Three different atoms in a one-dimensional trap

Atoms A, B and C of masses 3, 4 and 1 move on a continuous line, each in a harmonic trap with ħ = ω = 1. Pairs repel by gδ(x − x′), with g(AB) = 3, g(AC) = 2 and g(BC) = 5. E is the lowest level of odd parity of the internal motion, without the centre of mass's ½.

Bounds are rounded outwards (lower ones down, upper ones up). Gaps come from the printed numbers.

In mass-scaled coordinates this is a plane oscillator, where a pair of reduced mass μ makes a δ line of strength γ = g√μ: 3√(12/7) = 3.9279 for AB, 2√(3/4) = 1.7321 for AC and 5√(4/5) = 4.4721 for BC. Each ordering fills a wedge of angle φ, with cos²φ = (12/7) × (3/4)/3² = 1/7 (67.792°) for BAC, cos²φ = (12/7) × (4/5)/4² = 3/35 (72.976°) for ABC and cos²φ = (3/4) × (4/5)/1² = 3/5 (39.232°) for ACB. Free levels are 2, 2, 4, 4, 4, 4, 6, 6, …, and hard cores on all three pairs give 1 + 180°/72.976° in ABC, so 2 ≤ E ≤ 3.467.

In the free states with (1, 0) and (0, 1) quanta along and across AB, √π V = 3.9279 × [[1, 0], [0, 0]] + 1.7321 × [[1/7, 0.3499], [0.3499, 6/7]] + 4.4721 × [[3/35, −0.2799], [−0.2799, 32/35]] ≈ [[4.559, −0.646], [−0.646, 5.573]], with eigenvalues 4.245 and 5.887, so first order estimates 2 + 4.245/√π = 4.395, beyond even the hard-core value.

Weinstein weakens each line by letting it act on only n Hermite modes. With G their free resolvent, each negative eigenvalue of 1/γ + G(ε) is a level lifted above ε. Take ε = 2.99 and the mode x exp(−x²/2), which leaves 1.49 for the motion across. On one line G = Γ(−0.495)/2Γ(0.005) = −0.0089. Between lines whose directions differ by θ, √π G = Σⱼ C(2j, j) 4⁻ʲ cos²ʲ⁻¹θ (cos²θ − 2j sin²θ)/(2j + 2 − ε):
AB and AC, θ = 67.792°: √(1/7) × [−1/0.99 − (11/14)/1.01 − (69/392)/3.01 − (25/784)/5.01 − 0.00535/7.01 + …], so the whole series gives G = −0.3953
AB and BC, θ = 72.976°: √(3/35) × [−1/0.99 − (61/70)/1.01 − (45/392)/3.01 − (243/19600)/5.01 − 0.00124/7.01 + …], so G = −0.3161
AC and BC, θ = 180° − 39.232°: −√(3/5) × [−1/0.99 − (1/10)/1.01 − (9/40)/3.01 − (81/400)/5.01 − (2457/16000)/7.01 + …], so G = 0.5566.
On AB, AC and BC, 1/γ + G = [[0.2546 − 0.0089, −0.3953, −0.3161], [−0.3953, 0.5774 − 0.0089, 0.5566], [−0.3161, 0.5566, 0.2236 − 0.0089]], with eigenvalues −0.195, −0.011 and 1.23. Of two free levels under 2.99, none can stay, so E ≥ 2.99. At 3.04, [[0.290, −0.394, −0.316], [−0.394, 0.612, 0.538], [−0.316, 0.538, 0.259]] lifts one of two, too few.

Rayleigh–Ritz with polynomials in each wedge's polar coordinates gives upper bounds. Gaps are relative to the shift from 2, about 1.02.
n | trial functions | lower | upper | gap | time
1 | 6 | 3.00 | 3.34 | 33% | 0.097 s
2 | 18 | 3.0206 | 3.0269 | 0.62% | 0.12 s
4 | 60 | 3.02230 | 3.02258 | 0.027% | 0.15 s
8 | 126 | 3.022525 | 3.022565 | 0.0039% | 0.21 s
16 | 270 | 3.0225580 | 3.0225644 | 0.00063% | 0.40 s
32 | 432 | 3.0225632 | 3.0225644 | 0.00012% | 1.1 s
So 3.0225632 ≤ E ≤ 3.0225644. Eight modes give 2.145 without AB (whose trial ⟨V⟩ is 0.254), 2.506 without AC (whose trial ⟨V⟩ is 0.128) and 2.361 without BC (whose trial ⟨V⟩ is 0.012).

The same methods enclose the other low levels of this symmetry.
level | free | bounds (lower at n = 8) | all cores hard
second | 2 | [3.203627, 3.203669] | 1 + 180°/67.792° ≈ 3.655 in BAC
third | 4 | [4.582301, 4.582313] | 3 + 180°/72.976° ≈ 5.467 in ABC
fourth | 4 | [4.94525, 4.94540] | 1 + 180°/39.232° ≈ 5.588 in ACB
fifth | 4 | [5.15690, 5.15708] | 3 + 180°/67.792° ≈ 5.655 in BAC
sixth | 4 | [5.379789, 5.379792] | 1 + 360°/72.976° ≈ 5.933 in ABC

Scaling all couplings:
g(AB), g(AC), g(BC) | lower at n = 16 | upper
0.3, 0.2, 0.5 | 2.2134251 | 2.2134253
1.5, 1, 2.5 | 2.7291171 | 2.7291199
6, 4, 10 | 3.2470665 | 3.2470765
30, 20, 50 | 3.429519 | 3.429531